A quantum dot of 13 unit cubes in three layers

Layer 1:
· · ·
A · ·
B C ·

Layer 2:
D E ·
F G H
I J K

Layer 3:
· · ·
L · ·
M · ·

Layers are stacked along z, with x to the right and y up the page. Bound the lowest eigenvalue λ of the continuum −∇² in the union of A to M, with ψ = 0 on its surface. Which shared faces matter most to the lower bound?

Bounds are rounded outwards (lower ones down, upper ones up). Gaps and losses come from the printed bounds.

Enlarging the dot lowers λ, so the enclosing 3×3×3 box gives λ ≥ π²(1/9 + 1/9 + 1/9) ≥ 3.289. The ball of the same volume 13, with a radius just under 1.4587, lies lower too (Faber–Krahn), so λ ≥ π²/1.4587² ≥ 4.638. Along a wall-to-wall chord of length ℓ, the kinetic energy is at least π²/ℓ² per unit probability. Summed over the axis-parallel chords through a point, 1/ℓ² is 1/9 + 1/9 + 1/9 = 1/3 in F and I; 1/9 + 1/9 + 1/4 = 17/36 in J; 1/9 + 1/4 + 1/4 = 11/18 in B; 1/9 + 1/9 + 1 = 11/9 in G; 1/9 + 1/4 + 1 = 49/36 in A, D, E, H, K, L and M; 1/4 + 1/4 + 1 = 3/2 in C. So λ ≥ π²/3 ≥ 3.289.

A plane section, which costs at least its own lowest level (certified separately), can replace two of the chords. Each cube then pays for its section and for the chord normal to it.

normal | sections and their lower bounds | a cheapest cube | λ ≥
x | ABDFILM 3.26; CEGJ 9.35; HK 12.33 | F: 3.26 + π²/9 | 4.35
y | BCIJKM 4.47; AFGHL 8.00; DE 12.33 | I: 4.47 + π²/9 | 5.56
z | DEFGHIJK 2.72; ABC 9.58; LM 12.33 | F: 2.72 + π²/9 | 3.81

The inscribed 1×2×3 box ABFILM gives λ ≤ 49π²/36 ≤ 13.44. A better trial state mixes the normalized ground states of four boxes, each extended by zero: u₁ on ABFILM (1×2×3, level 13.44), u₂ on DEFGIJ (2×3×1, level 13.44), u₃ on FGHIJK (3×2×1, level 13.44) and u₄ on BCIJ (2×1×2, level 14.81). Where they overlap, (∫uᵢuⱼ, ∫∇uᵢ·∇uⱼ) is (0.348, 1.63) for u₁u₂; (0.256, 1.20) for u₁u₃; (0.291, 1.77) for u₁u₄ and u₃u₄; (0.656, 7.92) for u₂u₃; (0.214, 1.30) for u₂u₄. These are rounded to the safe side, and ψ = 10u₁ + 7u₂ + 5u₃ + 6u₄ has ∫ψ² ≥ 400.596 and ∫|∇ψ|² ≤ 4202.12, so λ ≤ 10.49.

Hersch's method gives each shared face its own number p, and adds p∫ψ² over that face to the energy on one side and −p∫ψ² on the other, which changes nothing in total. Each cube then separates into intervals with these Robin coefficients at their ends (∞ at walls), and λ is at least the lowest cube's level. The table gives each interval's two coefficients and its ground state, with rounded constants and coordinates measured within the cube, and adds up the exact levels, each rounded down.

cube | x ends: ground state | y | z | level ≥
A | (∞, ∞): sin(πx) | (−0.7, ∞): sin(0.921(1−y)) | (∞, −1.6): sinh(1.43z) | 9.86 + 0.84 − 2.04 = 8.66
B | (∞, 0.8): sin(1.96x) | (∞, 0.7): sin(1.92y) | (∞, −0.7): sin(0.921z) | 3.83 + 3.68 + 0.84 = 8.35
C | (−0.8, ∞): sin(0.759(1−x)) | (∞, ∞): sin(πy) | (∞, −1.6): sinh(1.43z) | 0.57 + 9.86 − 2.04 = 8.39
D | (∞, 0.7): sin(1.92x) | (−2.3, ∞): sinh(2.25(1−y)) | (∞, ∞): sin(πz) | 3.68 − 5.06 + 9.86 = 8.48
E | (−0.7, ∞): sin(0.921(1−x)) | (−1.6, ∞): sinh(1.43(1−y)) | (∞, ∞): sin(πz) | 0.84 − 2.04 + 9.86 = 8.66
F | (∞, 1.3): sin(2.12x) | (−0.1, 2.3): sin(1.05(1−y) + 0.43) | (1.6, 2.2): cos(1.68z − 0.76) | 4.49 + 1.09 + 2.82 = 8.40
G | (−1.3, 1.8): sinh(1.26(1−x) + 0.87) | (−0.6, 1.6): sin(0.173(1−y) + 0.11) | (∞, ∞): sin(πz) | −1.60 + 0.02 + 9.86 = 8.28
H | (−1.8, ∞): sinh(1.68(1−x)) | (−0.4, ∞): sin(1.26(1−y)) | (∞, ∞): sin(πz) | −2.82 + 1.59 + 9.86 = 8.63
I | (∞, 0.7): sin(1.92x) | (∞, 0.1): sin(1.63y) | (0.7, 1.9): cos(1.40z − 0.46) | 3.68 + 2.66 + 1.95 = 8.29
J | (−0.7, 2.2): sinh(0.163(1−x) + 0.074) | (∞, 0.6): sin(1.88y) | (1.6, ∞): sin(2.20(1−z)) | −0.03 + 3.53 + 4.83 = 8.33
K | (−2.2, ∞): sinh(2.14(1−x)) | (∞, 0.4): sin(1.79y) | (∞, ∞): sin(πz) | −4.58 + 3.20 + 9.86 = 8.48
L | (∞, ∞): sin(πx) | (0.3, ∞): sin(1.74(1−y)) | (−2.2, ∞): sinh(2.14(1−z)) | 9.86 + 3.03 − 4.58 = 8.31
M | (∞, ∞): sin(πx) | (∞, −0.3): sin(1.35y) | (−1.9, ∞): sinh(1.80(1−z)) | 9.86 + 1.82 − 3.24 = 8.44

Hence λ ≥ 8.28, set by G, which beats the planes' 5.56. Subdividing tightens this. Each row below uses the optimal p on its grid for the lower bound, and Rayleigh–Ritz with piecewise triquadratic functions for the upper one. Graded parts grow as 1:3:5 from both ends.

parts per side | numbers p | functions | lower | upper | gap/upper | time
1 | 18 | 37 | 8.38 | 9.57 | 12% | 10 ms
2 equal | 228 | 531 | 8.58 | 9.36 | 8.3% | 50 ms
4 equal | 2160 | 5383 | 8.88 | 9.27 | 4.2% | 0.5 s
4 graded | 2160 | 5383 | 8.98 | 9.24 | 2.8% | 0.6 s
6 graded | 7668 | 19547 | 9.09 | 9.23 | 1.5% | 5.8 s

The undivided cubes give 8.382 with optimal p. Here one face at a time is held at p = 0, a plain Neumann cut, and the others are re-optimized.

face | size of its best p | λ ≥ | loss
F–G | 1.25 | 7.815 | 0.567
F–L | 2.18 | 7.837 | 0.545
A–F | 1.66 | 7.934 | 0.448
C–J | 1.61 | 7.985 | 0.397
D–F | 2.33 | 8.016 | 0.366
I–M | 1.93 | 8.069 | 0.313
I–J | 0.72 | 8.178 | 0.204
J–K | 2.23 | 8.242 | 0.140
B–I | 0.71 | 8.268 | 0.114
G–J | 0.65 | 8.271 | 0.111
E–G | 1.67 | 8.303 | 0.079
B–C | 0.80 | 8.313 | 0.069
A–B | 0.73 | 8.320 | 0.062
G–H | 1.86 | 8.324 | 0.058

No other face costs more than the last row.